Closed-form bounds for picene in the Hubbard model

The molecule is C₂₂H₁₄, with the SMILES c1ccc2c(c1)ccc1c2ccc2c3ccccc3ccc21. Its 22 carbons, numbered in that order, have one π orbital each, and the 26 bonds are 1–2–3–4–5–6, 7–8–…–22, 1–6, 4–10, 5–7, 9–22, 13–22 and 14–19. The Hamiltonian is H = −t Σ hᵢⱼ + U Σ nᵢ↑nᵢ↓, where hᵢⱼ = Σσ (c†ᵢσ cⱼσ + h.c.) hops along a bond. Here t = 1 and U = 12, so energies are in units of t.

We bracket E₀, the lowest energy of this finite lattice model with 22 π electrons, from the bond graph and its spectrum. Working figures are rounded, while bounds come from interval arithmetic.

Bounds are rounded outwards (lower ones down, upper ones up), and working figures to the nearest. Gaps and percentages come from the printed bounds.

The graph is bipartite, with the 11 atoms 1, 3, 5, 8, 10, 12, 14, 16, 18, 20 and 22 on one sublattice and 11 on the other, so by Lieb's theorem the ground state has spin 0. Its adjacency matrix A has no zero eigenvalues, and the eigenvalues are ±x, where y = x² solves y¹¹ − 26y¹⁰ + 287y⁹ − … − 169 = 0. So x = 2.5348, 2.2960, 1.9363, 1.5611, 1.5345, 1.3656, 1.2016, 1, 0.8595, 0.6803 and 0.5019. Dropping the repulsion gives E₀ ≥ −2Σx ≥ −30.944.

At half filling the repulsion equals 6Σ(nᵢ − 1)². Give each atom all of its repulsion and half of each hop. Its d neighbours act as one orbital with hopping √d/2, so that star's lowest energy is 3 − √(9 + d). With 14 of degree 2 and eight of degree 3, E₀ ≥ −14×0.3167 − 8×0.4642 = −8.1474.

Langer and Mattis's bound splits H − 66 by spin, into two copies of Tσ + 3Σsᵢ(nᵢσ − ½), where Tσ is one spin's hopping and sᵢ = 2nᵢ,−σ − 1 = ±1 is conserved. With s the diagonal matrix of those signs, each is at least −½tr√(A² + 9 − 3(As + sA)). Changing sign on one sublattice reverses only the last term, so by concavity it can be dropped:
E₀ ≥ 66 − tr√(A² + 9) ≈ 66 − 2(3.9275 + 3.7778 + 3.5706 + 3.3819 + 3.3697 + 3.2962 + 3.2317 + 3.1623 + 3.1207 + 3.0762 + 3.0417) = −7.9126, and the certified bound is E₀ ≥ −7.913.

Counting closed walks avoids the eigenvalues. From tr A² = 52, Jensen's inequality gives E₀ ≥ 66 − 22√(26/11 + 9) ≥ −8.162. The graph has 26 bonds, 38 two-bond paths, 57 three-bond paths, eight three-armed stars and five 6-cycles, so tr A⁴ = 2×26 + 4×38 = 204 and tr A⁶ = 2×26 + 12×38 + 6×57 + 12×8 + 12×5 = 1006. The Gauss rule with these moments of y = x² has nodes at the roots of 446y² − 2881y + 2674, 1.1236 and 5.3361, with weights 15.5237 and 6.4763. It can only overestimate √(y + 9), whose fourth derivative is negative, so E₀ ≥ −7.914, which recovers 99.6% of the 0.249 that Jensen lost.

For upper bounds, let the two spins fill the negative levels of −A with opposite staggered potentials ±Δ. At Δ = 5.8, with ω = √(x² + Δ²), each eigenvalue ±x contributes −x²/ω to the hopping energy and Δ/ω to the total staggered moment.

x | eigenvalues | ω | x²/ω | Δ/ω
2.5348 | 2 | 6.3297 | 1.0151 | 0.9163
2.2960 | 2 | 6.2379 | 0.8451 | 0.9298
1.9363 | 2 | 6.1147 | 0.6132 | 0.9485
1.5611 | 2 | 6.0064 | 0.4057 | 0.9656
1.5345 | 2 | 5.9996 | 0.3925 | 0.9667
1.3656 | 2 | 5.9586 | 0.3130 | 0.9734
1.2016 | 2 | 5.9232 | 0.2438 | 0.9792
1.0000 | 2 | 5.8856 | 0.1699 | 0.9855
0.8595 | 2 | 5.8633 | 0.1260 | 0.9892
0.6803 | 2 | 5.8398 | 0.0793 | 0.9932
0.5019 | 2 | 5.8217 | 0.0433 | 0.9963

The hopping energy is −8.4938, and the moment per atom is m = 0.96761. Each atom's double occupancy is (1 − mᵢ²)/4, and uneven moments only lower the total, so this spin-density wave's repulsion is at most 66(1 − m²) ≈ 4.2062, and E₀ ≤ −4.287.

A product of singlets puts the six-electron ground state on the hexagons {1, 2, 3, 4, 5, 6}, {9, 10, 11, 12, 13, 22} and {14, 15, 16, 17, 18, 19} (at most −1.3998 each) and the two-electron one on 7–8 and 20–21 (6 − √40 = −0.3246 each). The other six bonds average to zero, so E₀ ≤ −4.848.

With the product of singlets, −7.913 ≤ E₀ ≤ −4.848, a gap of 63% of that state's binding energy from separate atoms. The ground state is also a trial state at any other U′, with energy E₀ + (U′ − 12)D, where D = Σ⟨nᵢ↑nᵢ↓⟩. Langer and Mattis's bound is −13.318 at U′ = 6 and −2.935 at U′ = 35, so (−2.935 + 4.848)/23 ≤ D ≤ (−4.848 + 13.318)/6. The mean double occupancy D/22 therefore lies between 0.003 and 0.065.